What an optimal T2′ certificate looks like

Example 1: cyanic acid, in cc-pVDZ

Cyanic acid (CHNO, SMILES OC#N). Its nuclei are fixed at these points, in Å:
O 0.107 −1.095 0
C 0.009 0.178 0
N −0.024 1.319 0
H −0.746 −1.544 0
We keep 16 electrons in 44 localized RHF/cc-pVDZ orbitals, and freeze 6 core electrons. Filled in Hartree–Fock: 1 = sp(O), 2 = pz(O), 3 = σ(O–C), 4 = σ(O–H), 5 = σ(C–N), 6 = π(C–N), 7 = πz(C–N), 8 = sp(N). Empty: 9 = σ*(O–C), 10 = σ*(O–H), 11 = σ*(C–N), 12 = π*(C–N), 13 = πz*(C–N). Outer (empty, and beyond the valence shells): 14–22 = s, px, py, pz, dxy, dyz, dz², dxz, dx²−y² on O; 23–31 = s, px, py, pz, dxy, dyz, dz², dxz, dx²−y² on C; 32–40 = s, px, py, pz, dxy, dyz, dz², dxz, dx²−y² on N; 41–44 = s, px, py, pz on H.

H is the Hamiltonian in these orbitals, defined by its integrals rounded to doubles, and E₀ is its lowest singlet energy, in this finite basis and not the continuum. Energies are in millihartree, measured from the Hartree–Fock energy, rounded to −167.74134 hartree. Hartree–Fock means the solution that our iterations reach, which need not be the lowest. Bounds are proved, rounding errors included, and other numbers are only computed. The bounds are rounded outwards, and the windows between them come from the printed numbers. A solve can stop short of its optimum, usually by under 0.1 millihartree, so two solves of the same program can differ slightly.

A lower bound L comes from a semidefinite program that writes H − L as a sum of squares, plus terms that vanish at this electron number and spin. The P, Q and G conditions supply the squares O†O in which O is a sum of terms a_p a_q (P), of terms a†_p a†_q (Q), or of terms a†_p a_q and a constant (G). The T2′ condition supplies (C + u)†(C + u) + (C + v)(C + v)†, whose three-body parts cancel. Here C is a sum of cubic terms a†_p a_q a_r, and u and v are sums of single annihilators. We use the doublet part of T2′, in which C has spin ½ and is a sum of terms E_pq a_r, where E_pq = a†_p↑ a_q↑ + a†_p↓ a_q↓. The dual program minimizes the energy over one- and two-electron density matrices that give the vanishing terms a zero mean and no allowed square a negative one. No real state need have these relaxed density matrices. A square's mean is a quadratic form in its coefficients, so each condition says that this form's matrix has no negative eigenvalue. To write it, we normal-order the terms with respect to Hartree–Fock, and count distinct products of spin-orbital operators as orthonormal.

An upper bound comes from a trial state, for which we try two or more choices of orbitals and starting point, suggested by a rough solve with T2′, and keep the most promising. Apart from the bound, we compute the state's second-order perturbation correction, from a random sample of its terms if there are too many to sum. After the rough solve, each solve starts near the trial state's density matrices or from an earlier solution, so a relaxed value that hardly affects the lower bound can stay too close to the trial state's.

A selected-CI trial state of about 2 million determinants in localized orbitals gives E₀ ≤ −474.1, and second-order perturbation theory would lower its energy by 11.0. P, Q and G give E₀ ≥ −617.6, so the window between the bounds is 143.5 wide. Adding T2′ gives E₀ ≥ −490.4, a window of 16.3.

Where the energy is. The pair energy of two occupied orbitals is the mean of the terms of H that move an electron from each into the empty orbitals.
pair (a selection) | in the trial state | relaxed, with P, Q and G | relaxed, with T2′ too
1,1: sp(O), sp(O) | −18.7 | −28.6 | −19.6
2,3: pz(O), σ(O–C) | −23.4 | −31.3 | −24.7
2,4: pz(O), σ(O–H) | −23.5 | −30.1 | −24.9
3,3: σ(O–C), σ(O–C) | −20.2 | −30.8 | −21.0
4,4: σ(O–H), σ(O–H) | −24.8 | −34.6 | −25.7
5,6: σ(C–N), π(C–N) | −24.0 | −31.9 | −25.2
5,7: σ(C–N), πz(C–N) | −23.6 | −31.6 | −24.9
6,7: π(C–N), πz(C–N) | −40.3 | −46.5 | −41.8
7,7: πz(C–N), πz(C–N) | −23.9 | −30.4 | −24.7
7,8: πz(C–N), sp(N) | −20.4 | −24.1 | −21.6
8,8: sp(N), sp(N) | −22.6 | −32.1 | −23.6

Where the slack is. The certificate isn't unique, since a conserved quantity such as N̂ times an annihilator can be moved between C and u and v. We move all of those out of C, which makes its coefficients traceless. A block's weight is the sum of its squared coefficients, its rank counts its orthogonal squares that weigh over 1 millihartree, and its slack is the mean of its squares in the trial state. The slacks add up to the window, apart from rounding. A spin multiplet of squares counts once in the rank, and in full in the weight. With T2′, the ranks can depend on how many squares our solver starts with, and need not be what the optimum requires. With P, Q and G alone:
block | rank | weight | slack
singlet P | 652 | 68000 | 23.18
triplet P | 535 | 140000 | 19.42
singlet Q | 21 | 2000 | 6.22
triplet Q | 2 | 110 | 0.57
singlet G | 284 | 88000 | 68.36
triplet G | 172 | 43000 | 25.62
With T2′:
block | rank | weight | slack
singlet P | 224 | 16000 | 0.19
triplet P | 179 | 17000 | 0.03
singlet Q | 1 | 67 | 0.02
triplet Q | 0 | under 1 | 0.00
singlet G | 24 | 6200 | 2.02
triplet G | 9 | 87 | 0.00
T2′ | 52 | 120000 | 13.94

Dressed annihilators. The Hartree–Fock state is annihilated by a_s if s is empty and by a†_s if s is filled. So call a_s the leading term of s, in u if s is empty and in v if it is filled. Let Z be the Gram matrix of the T2′ squares' coefficients, shared equally between the two spins, and let W be its block on the leading terms. Column s of Z W⁻¹ defines a square τ_s with the coefficient 1 on the leading term of s and 0 on the other leading terms. With no repulsion, W could be f − μ on the empty orbitals and μ − f on the filled ones, for the Fock matrix f and a Fermi level μ. The table compares them, for the valence orbitals and one outer orbital of each type. It then gives, in thousandths, the trial state's mean of the leading term's square alone (n_s or 1 − n_s, for one spin), its mean of τ_s, and the mean of τ_s at the relaxed density matrices of P, Q and G, where a negative value is a violation. We start the solver with each W_ss near |f_ss − μ|. We stop it once the bound has settled, so a W_ss that hardly affects the bound can still be well off its optimal value.
orbital (a selection) | f_ss | W_ss | leading term alone | τ_s | τ_s, relaxed
1 sp(O) | −829 | 489 | 13.3 | 0.74 | −6.9
2 pz(O) | −626 | 306 | 16.9 | 0.90 | −3.9
3 σ(O–C) | −1201 | 835 | 15.2 | 0.61 | −12.5
4 σ(O–H) | −1045 | 723 | 15.1 | 0.56 | −8.9
5 σ(C–N) | −1177 | 800 | 12.3 | 0.53 | −8.8
6 π(C–N) | −496 | 246 | 36.7 | 1.06 | −7.6
7 πz(C–N) | −496 | 241 | 34.9 | 1.00 | −4.2
8 sp(N) | −615 | 297 | 17.6 | 0.88 | −4.1
9 σ*(O–C) | 659 | 403 | 14.8 | 0.89 | −6.3
10 σ*(O–H) | 456 | 265 | 11.1 | 1.27 | 1.4
11 σ*(C–N) | 1215 | 933 | 9.5 | 0.34 | −3.4
12 π*(C–N) | 334 | 148 | 33.3 | 1.15 | −11.5
13 πz*(C–N) | 339 | 160 | 33.6 | 1.06 | −14.5
14 outer s(O) | 2259 | 1984 | 2.0 | 0.11 | −0.3
15 outer px(O) | 1361 | 1141 | 3.4 | 0.14 | −0.2
18 outer dxy(O) | 3352 | 3010 | 1.7 | 0.08 | −0.9
23 outer s(C) | 714 | 569 | 1.2 | 0.18 | −0.3
24 outer px(C) | 678 | 529 | 2.0 | 0.17 | −0.1
27 outer dxy(C) | 2057 | 1785 | 1.7 | 0.12 | −1.2
32 outer s(N) | 1973 | 1706 | 2.9 | 0.10 | −0.2
33 outer px(N) | 1087 | 857 | 2.3 | 0.13 | −0.5
36 outer dxy(N) | 2523 | 2207 | 1.8 | 0.08 | −0.9
41 outer s(H) | 673 | 505 | 0.8 | 0.55 | 0.5
42 outer px(H) | 2367 | 2095 | 0.4 | 0.04 | −0.1

Off the diagonal:
orbitals (a selection) | f_st | W_st
3,4 (occupied) | −229 | 198
1,3 (occupied) | −224 | 193
1,4 (occupied) | −208 | 182
5,8 (occupied) | −173 | 150
29,31 (empty) | 650 | 594
19,28 (empty) | 625 | 587
18,27 (empty) | 560 | 527
27,36 (empty) | 542 | 514

Double excitations. If the state has the amplitude t on the excitation i↑ j↓ → a↑ b↓, then to first order τ_a needs the term −t E_bj a_i and τ_i the term t E_jb a_a, in order to vanish on it. First-order perturbation theory with the diagonal of f gives t = −(ai|bj)/Δ, where Δ = f_aa + f_bb − f_ii − f_jj. The trial state's counterpart is ⟨a†_a↑ a†_b↓ a_j↓ a_i↑⟩.
i,j → a,b (a selection) | (ai|bj) | Δ | first-order t | trial state | coefficient in τ_a | in τ_i
2,2 → 13,13: pz(O), pz(O) → πz*(C–N), πz*(C–N) | 43 | 1930 | −0.022 | −0.025 | 0.030 | −0.033
2,2 → 17,17: pz(O), pz(O) → outer pz(O), outer pz(O) | 132 | 3754 | −0.035 | −0.038 | 0.041 | −0.024
3,2 → 9,13: σ(O–C), pz(O) → σ*(O–C), πz*(C–N) | −65 | 2825 | 0.023 | 0.025 | −0.024 | 0.027
3,3 → 9,9: σ(O–C), σ(O–C) → σ*(O–C), σ*(O–C) | 183 | 3720 | −0.049 | −0.058 | 0.057 | −0.057
4,2 → 10,17: σ(O–H), pz(O) → σ*(O–H), outer pz(O) | −85 | 3378 | 0.025 | 0.024 | −0.023 | 0.022
4,4 → 10,10: σ(O–H), σ(O–H) → σ*(O–H), σ*(O–H) | 170 | 3002 | −0.057 | −0.069 | 0.062 | −0.061
5,5 → 11,11: σ(C–N), σ(C–N) → σ*(C–N), σ*(C–N) | 152 | 4784 | −0.032 | −0.036 | 0.035 | −0.033
5,6 → 11,12: σ(C–N), π(C–N) → σ*(C–N), π*(C–N) | 116 | 3222 | −0.036 | −0.037 | 0.038 | −0.034
5,7 → 11,13: σ(C–N), πz(C–N) → σ*(C–N), πz*(C–N) | 114 | 3227 | −0.035 | −0.036 | 0.038 | −0.034
6,6 → 12,12: π(C–N), π(C–N) → π*(C–N), π*(C–N) | 150 | 1660 | −0.090 | −0.110 | 0.125 | −0.110
6,7 → 12,13: π(C–N), πz(C–N) → π*(C–N), πz*(C–N) | 118 | 1665 | −0.071 | −0.069 | 0.085 | −0.075
7,6 → 12,13: πz(C–N), π(C–N) → π*(C–N), πz*(C–N) | 15 | 1665 | −0.009 | −0.024 | 0.023 | −0.021
7,7 → 13,13: πz(C–N), πz(C–N) → πz*(C–N), πz*(C–N) | 145 | 1670 | −0.087 | −0.103 | 0.113 | −0.107
8,8 → 12,12: sp(N), sp(N) → π*(C–N), π*(C–N) | 58 | 1898 | −0.031 | −0.039 | 0.045 | −0.057
8,8 → 13,13: sp(N), sp(N) → πz*(C–N), πz*(C–N) | 53 | 1908 | −0.028 | −0.034 | 0.040 | −0.050
8,8 → 34,34: sp(N), sp(N) → outer py(N), outer py(N) | 68 | 3424 | −0.020 | −0.027 | 0.028 | −0.017

Other terms. These are the largest coefficients of E_pq a_r in some of the τ_s. Before each we give the integral (sr|pq), to which its product with a†_s contributes.

τ_4, led by σ(O–H):
p,q,r | (sr|pq) | coefficient
43,43,4: outer py(H), outer py(H), σ(O–H) | 644 | −0.13
42,42,4: outer px(H), outer px(H), σ(O–H) | 654 | −0.13
44,44,4: outer pz(H), outer pz(H), σ(O–H) | 637 | −0.13
10,10,4: σ*(O–H), σ*(O–H), σ(O–H) | 699 | −0.11
44,44,10: outer pz(H), outer pz(H), σ*(O–H) | −100 | 0.10
41,10,41: outer s(H), σ*(O–H), outer s(H) | −48 | 0.10
41,41,10: outer s(H), outer s(H), σ*(O–H) | −66 | 0.10
43,43,10: outer py(H), outer py(H), σ*(O–H) | −96 | 0.10

τ_7, led by πz(C–N):
p,q,r | (sr|pq) | coefficient
38,38,13: outer dz²(N), outer dz²(N), πz*(C–N) | −149 | 0.14
39,39,13: outer dxz(N), outer dxz(N), πz*(C–N) | −141 | 0.14
35,35,13: outer pz(N), outer pz(N), πz*(C–N) | −114 | 0.12
8,8,13: sp(N), sp(N), πz*(C–N) | −162 | 0.12
37,37,13: outer dyz(N), outer dyz(N), πz*(C–N) | −133 | 0.11
7,13,13: πz(C–N), πz*(C–N), πz*(C–N) | 145 | −0.11
35,35,7: outer pz(N), outer pz(N), πz(C–N) | 451 | −0.09
35,13,35: outer pz(N), πz*(C–N), outer pz(N) | −55 | 0.09

τ_8, led by sp(N):
p,q,r | (sr|pq) | coefficient
8,8,8: sp(N), sp(N), sp(N) | 762 | −0.19
34,34,8: outer py(N), outer py(N), sp(N) | 515 | −0.18
32,32,8: outer s(N), outer s(N), sp(N) | 567 | −0.13
32,34,8: outer s(N), outer py(N), sp(N) | 112 | −0.13
40,40,8: outer dx²−y²(N), outer dx²−y²(N), sp(N) | 679 | −0.13
33,33,8: outer px(N), outer px(N), sp(N) | 520 | −0.11
36,36,8: outer dxy(N), outer dxy(N), sp(N) | 669 | −0.11
12,36,8: π*(C–N), outer dxy(N), sp(N) | −89 | 0.11

τ_13, led by πz*(C–N):
p,q,r | (sr|pq) | coefficient
8,8,7: sp(N), sp(N), πz(C–N) | −162 | −0.15
13,7,7: πz*(C–N), πz(C–N), πz(C–N) | 145 | 0.11
2,2,2: pz(O), pz(O), pz(O) | −109 | −0.10
35,35,7: outer pz(N), outer pz(N), πz(C–N) | −114 | −0.10
1,1,2: sp(O), sp(O), pz(O) | −111 | −0.10
38,38,7: outer dz²(N), outer dz²(N), πz(C–N) | −149 | −0.10
8,7,8: sp(N), πz(C–N), sp(N) | −44 | −0.09
21,21,2: outer dxz(O), outer dxz(O), pz(O) | −112 | −0.09

How the squares rebuild H. The term a†_s↑ a†_p↓ a_q↓ a_r↑ has the coefficient (sr|pq) in H. The T2′ squares supply it through products of a cubic term with a single operator from u or v, which can carry any of the four indices, and through products of two cubic terms. Up to rounding, the parts in each row add up to the integral.
integral (a selection) | value | single s | single r | single p | single q | two cubic terms | P | Q and G
(1,2|20,2) | 80 | 3 | 5 | 52 | 5 | 3 | 0 | 11
(3,9|3,9) | 183 | 46 | 26 | 46 | 26 | 10 | 3 | 25
(4,10|4,10) | 170 | 42 | 24 | 42 | 24 | 9 | 11 | 18
(4,10|42,10) | −77 | 8 | −4 | −11 | −9 | −23 | −16 | −23
(5,6|5,6) | 88 | 30 | 8 | 30 | 8 | 7 | 1 | 5
(5,7|5,7) | 89 | 30 | 8 | 30 | 8 | 7 | 1 | 5
(10,42|10,42) | 107 | 0 | 30 | 0 | 30 | −1 | 46 | 1
(10,43|10,43) | 90 | −1 | 24 | −1 | 24 | −2 | 46 | 1

Example 2: cyanic acid with its O–C bond stretched to 2.05 Å, in 6-31+G

The definitions and methods carry over from above, with every symbol now referring to this example.

Cyanic acid (CHNO, SMILES OC#N), with its O–C bond stretched from 1.28 to 2.05 Å. Its nuclei are fixed at these points, in Å:
O 0.143 −1.551 0
C −0.016 0.493 0
N −0.048 1.635 0
H −0.711 −2 0
We keep 16 electrons in 38 localized RHF/6-31+G orbitals, and freeze 6 core electrons. Filled in Hartree–Fock: 1 = sp(O), 2 = pz(O), 3 = σ(O–C), 4 = σ(O–H), 5 = σ(C–N), 6 = π(C–N), 7 = πz(C–N), 8 = sp(N). Empty: 9 = σ*(O–C), 10 = σ*(O–H), 11 = σ*(C–N), 12 = π*(C–N), 13 = πz*(C–N). Outer (empty, and beyond the valence shells): 14–21 = s, s′, px, py, pz, px′, py′, pz′ on O; 22–29 = s, s′, px, py, pz, px′, py′, pz′ on C; 30–37 = s, s′, px, py, pz, px′, py′, pz′ on N; 38 = s on H.

Energies are in millihartree, measured from the Hartree–Fock energy, rounded to −167.47721 hartree.

A selected-CI trial state of about 1 million determinants in natural orbitals gives E₀ ≤ −405.7, and second-order perturbation theory would lower its energy by 4.0. P, Q and G give E₀ ≥ −503.2, so the window between the bounds is 97.5 wide. Adding T2′ gives E₀ ≥ −414.9, a window of 9.2.

Where the energy is.
pair (a selection) | in the trial state | relaxed, with P, Q and G | relaxed, with T2′ too
3,3: σ(O–C), σ(O–C) | −53.0 | −53.6 | −52.2
4,4: σ(O–H), σ(O–H) | −19.9 | −25.1 | −20.3
5,6: σ(C–N), π(C–N) | −18.3 | −24.0 | −18.8
5,7: σ(C–N), πz(C–N) | −18.3 | −23.9 | −18.8
6,6: π(C–N), π(C–N) | −24.3 | −27.0 | −24.7
6,7: π(C–N), πz(C–N) | −36.5 | −42.5 | −37.3
7,7: πz(C–N), πz(C–N) | −24.2 | −26.9 | −24.6
8,8: sp(N), sp(N) | −13.7 | −21.5 | −14.2

Where the slack is. With P, Q and G alone:
block | rank | weight | slack
singlet P | 457 | 37000 | 10.11
triplet P | 374 | 71000 | 11.51
singlet Q | 25 | 2100 | 7.62
triplet Q | 6 | 280 | 1.53
singlet G | 253 | 41000 | 49.05
triplet G | 157 | 21000 | 17.57
With T2′:
block | rank | weight | slack
singlet P | 259 | 18000 | 0.10
triplet P | 214 | 27000 | 0.02
singlet Q | 8 | 900 | 0.30
triplet Q | 0 | under 1 | 0.00
singlet G | 53 | 3500 | 0.79
triplet G | 28 | 850 | 0.00
T2′ | 45 | 57000 | 7.83

Dressed annihilators. Here W is nearly singular, so in forming the τ_s we don't count the leading terms of 2 and 9.
orbital (a selection) | f_ss | W_ss | leading term alone | τ_s | τ_s, relaxed
1 sp(O) | −991 | 383 | 14.6 | 0.79 | −6.5
2 pz(O) | −611 | 29 | 14.8 | – | –
3 σ(O–C) | −622 | 178 | 107.5 | 2.73 | −32.8
4 σ(O–H) | −1096 | 541 | 14.8 | 0.36 | −4.3
5 σ(C–N) | −1241 | 642 | 12.1 | 0.61 | −8.1
6 π(C–N) | −520 | 84 | 42.7 | 1.77 | −5.1
7 πz(C–N) | −520 | 83 | 42.4 | 1.77 | −5.2
8 sp(N) | −647 | 118 | 26.8 | 3.59 | −15.2
9 σ*(O–C) | 8 | 52 | 121.3 | – | –
10 σ*(O–H) | 434 | 447 | 13.8 | 0.29 | −4.3
11 σ*(C–N) | 1083 | 1018 | 9.6 | 0.22 | −5.2
12 π*(C–N) | 256 | 272 | 40.4 | 1.00 | −20.8
13 πz*(C–N) | 256 | 275 | 41.0 | 1.02 | −22.6
14 outer s(O) | 833 | 842 | 3.9 | 0.14 | −0.9
16 outer px(O) | 567 | 614 | 3.8 | 0.14 | −1.2
22 outer s(C) | 857 | 855 | 1.9 | 0.14 | −0.7
24 outer px(C) | 656 | 669 | 2.2 | 0.13 | −0.9
30 outer s(N) | 870 | 836 | 4.0 | 0.18 | −0.9
32 outer px(N) | 738 | 705 | 2.6 | 0.13 | −0.8
38 outer s(H) | 1148 | 1105 | 0.8 | 0.07 | −0.2

Off the diagonal:
orbitals (a selection) | f_st | W_st
1,4 (occupied) | −328 | 284
5,8 (occupied) | −182 | 143
1,3 (occupied) | −127 | 98
3,5 (occupied) | −64 | 45
14,15 (empty) | −613 | −527
30,31 (empty) | −589 | −487
17,20 (empty) | −530 | −409
18,21 (empty) | −454 | −372

Double excitations.
i,j → a,b (a selection) | (ai|bj) | Δ | first-order t | trial state | coefficient in τ_a | in τ_i
1,1 → 9,9: sp(O), sp(O) → σ*(O–C), σ*(O–C) | 68 | 1998 | −0.034 | −0.031 | – | −0.088
1,3 → 9,9: sp(O), σ(O–C) → σ*(O–C), σ*(O–C) | −7 | 1629 | 0.004 | 0.048 | – | 0.063
2,2 → 18,18: pz(O), pz(O) → outer pz(O), outer pz(O) | 102 | 2260 | −0.045 | −0.046 | 0.047 | –
3,2 → 9,18: σ(O–C), pz(O) → σ*(O–C), outer pz(O) | −74 | 1760 | 0.042 | 0.033 | – | 0.040
3,3 → 9,9: σ(O–C), σ(O–C) → σ*(O–C), σ*(O–C) | 201 | 1260 | −0.160 | −0.248 | – | −0.307
3,6 → 9,12: σ(O–C), π(C–N) → σ*(O–C), π*(C–N) | −43 | 1406 | 0.031 | 0.034 | – | 0.040
3,7 → 9,13: σ(O–C), πz(C–N) → σ*(O–C), πz*(C–N) | −43 | 1406 | 0.031 | 0.034 | – | 0.040
3,7 → 13,9: σ(O–C), πz(C–N) → πz*(C–N), σ*(O–C) | −18 | 1406 | 0.013 | 0.041 | −0.035 | 0.044
3,8 → 9,9: σ(O–C), sp(N) → σ*(O–C), σ*(O–C) | 14 | 1285 | −0.011 | −0.043 | – | −0.041
4,4 → 10,10: σ(O–H), σ(O–H) → σ*(O–H), σ*(O–H) | 178 | 3060 | −0.058 | −0.076 | 0.070 | −0.071
5,5 → 11,11: σ(C–N), σ(C–N) → σ*(C–N), σ*(C–N) | 148 | 4648 | −0.032 | −0.035 | 0.032 | −0.035
6,3 → 9,12: π(C–N), σ(O–C) → σ*(O–C), π*(C–N) | −18 | 1406 | 0.013 | 0.042 | – | 0.026
6,5 → 12,11: π(C–N), σ(C–N) → π*(C–N), σ*(C–N) | 117 | 3100 | −0.038 | −0.036 | 0.038 | −0.042
6,6 → 12,12: π(C–N), π(C–N) → π*(C–N), π*(C–N) | 162 | 1552 | −0.104 | −0.125 | 0.121 | −0.129
7,6 → 12,13: πz(C–N), π(C–N) → π*(C–N), πz*(C–N) | 16 | 1552 | −0.010 | −0.035 | 0.027 | −0.030
7,6 → 13,12: πz(C–N), π(C–N) → πz*(C–N), π*(C–N) | 130 | 1552 | −0.084 | −0.077 | 0.083 | −0.089
7,7 → 13,13: πz(C–N), πz(C–N) → πz*(C–N), πz*(C–N) | 162 | 1552 | −0.104 | −0.125 | 0.120 | −0.131
8,6 → 9,12: sp(N), π(C–N) → σ*(O–C), π*(C–N) | 30 | 1431 | −0.021 | −0.031 | – | −0.041
8,7 → 9,13: sp(N), πz(C–N) → σ*(O–C), πz*(C–N) | 30 | 1431 | −0.021 | −0.030 | – | −0.041
8,8 → 12,12: sp(N), sp(N) → π*(C–N), π*(C–N) | 59 | 1806 | −0.033 | −0.038 | 0.043 | −0.056
8,8 → 13,13: sp(N), sp(N) → πz*(C–N), πz*(C–N) | 59 | 1806 | −0.033 | −0.038 | 0.042 | −0.056

Other terms.

τ_1, led by sp(O):
p,q,r | (sr|pq) | coefficient
1,1,1: sp(O), sp(O), sp(O) | 896 | −0.23
1,9,1: sp(O), σ*(O–C), sp(O) | −6 | 0.15
16,16,1: outer px(O), outer px(O), sp(O) | 446 | −0.15
2,2,9: pz(O), pz(O), σ*(O–C) | 8 | 0.14
1,1,9: sp(O), sp(O), σ*(O–C) | −6 | 0.14
4,4,9: σ(O–H), σ(O–H), σ*(O–C) | −13 | 0.13
18,18,9: outer pz(O), outer pz(O), σ*(O–C) | −1 | 0.12
14,14,1: outer s(O), outer s(O), sp(O) | 460 | −0.12

τ_3, led by σ(O–C):
p,q,r | (sr|pq) | coefficient
2,2,9: pz(O), pz(O), σ*(O–C) | 199 | −0.45
1,1,9: sp(O), sp(O), σ*(O–C) | 212 | −0.43
4,4,9: σ(O–H), σ(O–H), σ*(O–C) | 188 | −0.39
10,10,9: σ*(O–H), σ*(O–H), σ*(O–C) | 143 | −0.34
18,18,9: outer pz(O), outer pz(O), σ*(O–C) | 95 | −0.33
3,9,9: σ(O–C), σ*(O–C), σ*(O–C) | 201 | −0.31
14,14,9: outer s(O), outer s(O), σ*(O–C) | 91 | −0.29
17,17,9: outer py(O), outer py(O), σ*(O–C) | 101 | −0.27

τ_7, led by πz(C–N):
p,q,r | (sr|pq) | coefficient
5,7,8: σ(C–N), πz(C–N), sp(N) | 24 | −0.18
8,8,13: sp(N), sp(N), πz*(C–N) | −173 | 0.17
30,34,8: outer s(N), outer pz(N), sp(N) | 36 | −0.16
34,34,13: outer pz(N), outer pz(N), πz*(C–N) | −99 | 0.15
11,34,8: σ*(C–N), outer pz(N), sp(N) | 17 | −0.15
5,7,5: σ(C–N), πz(C–N), σ(C–N) | 80 | −0.14
7,13,13: πz(C–N), πz*(C–N), πz*(C–N) | 162 | −0.13
8,7,8: sp(N), πz(C–N), sp(N) | 46 | −0.13

τ_8, led by sp(N):
p,q,r | (sr|pq) | coefficient
2,2,9: pz(O), pz(O), σ*(O–C) | 43 | −0.35
1,1,9: sp(O), sp(O), σ*(O–C) | 45 | −0.33
33,33,8: outer py(N), outer py(N), sp(N) | 486 | −0.32
4,4,9: σ(O–H), σ(O–H), σ*(O–C) | 40 | −0.30
10,10,9: σ*(O–H), σ*(O–H), σ*(O–C) | 32 | −0.26
18,18,9: outer pz(O), outer pz(O), σ*(O–C) | 24 | −0.26
8,8,9: sp(N), sp(N), σ*(O–C) | −68 | 0.26
30,8,33: outer s(N), sp(N), outer py(N) | 40 | −0.25

How the squares rebuild H.
integral (a selection) | value | single s | single r | single p | single q | two cubic terms | P | Q and G
(1,2|1,2) | 118 | 15 | 3 | 15 | 3 | 5 | 0 | 76
(1,2|14,18) | 58 | 20 | 4 | 6 | 15 | 12 | 0 | 0
(3,9|3,9) | 201 | 50 | 12 | 50 | 12 | 52 | 1 | 24
(3,9|17,9) | −75 | −12 | 0 | −27 | 0 | −23 | 0 | −13
(4,10|4,10) | 178 | 31 | 38 | 31 | 38 | 13 | 11 | 18
(4,38|10,38) | −73 | −10 | −23 | 1 | −25 | 0 | −15 | 0
(5,6|8,12) | −41 | −20 | −1 | −6 | −9 | −2 | 0 | −3
(5,7|5,7) | 80 | 23 | 3 | 23 | 3 | 8 | 0 | 20
(5,7|11,13) | 56 | 13 | 5 | 6 | 23 | 9 | 0 | 0
(10,38|10,38) | 98 | −4 | 2 | −4 | 2 | −6 | 106 | 1
(18,21|18,21) | 78 | −2 | 27 | −2 | 27 | 4 | 24 | 0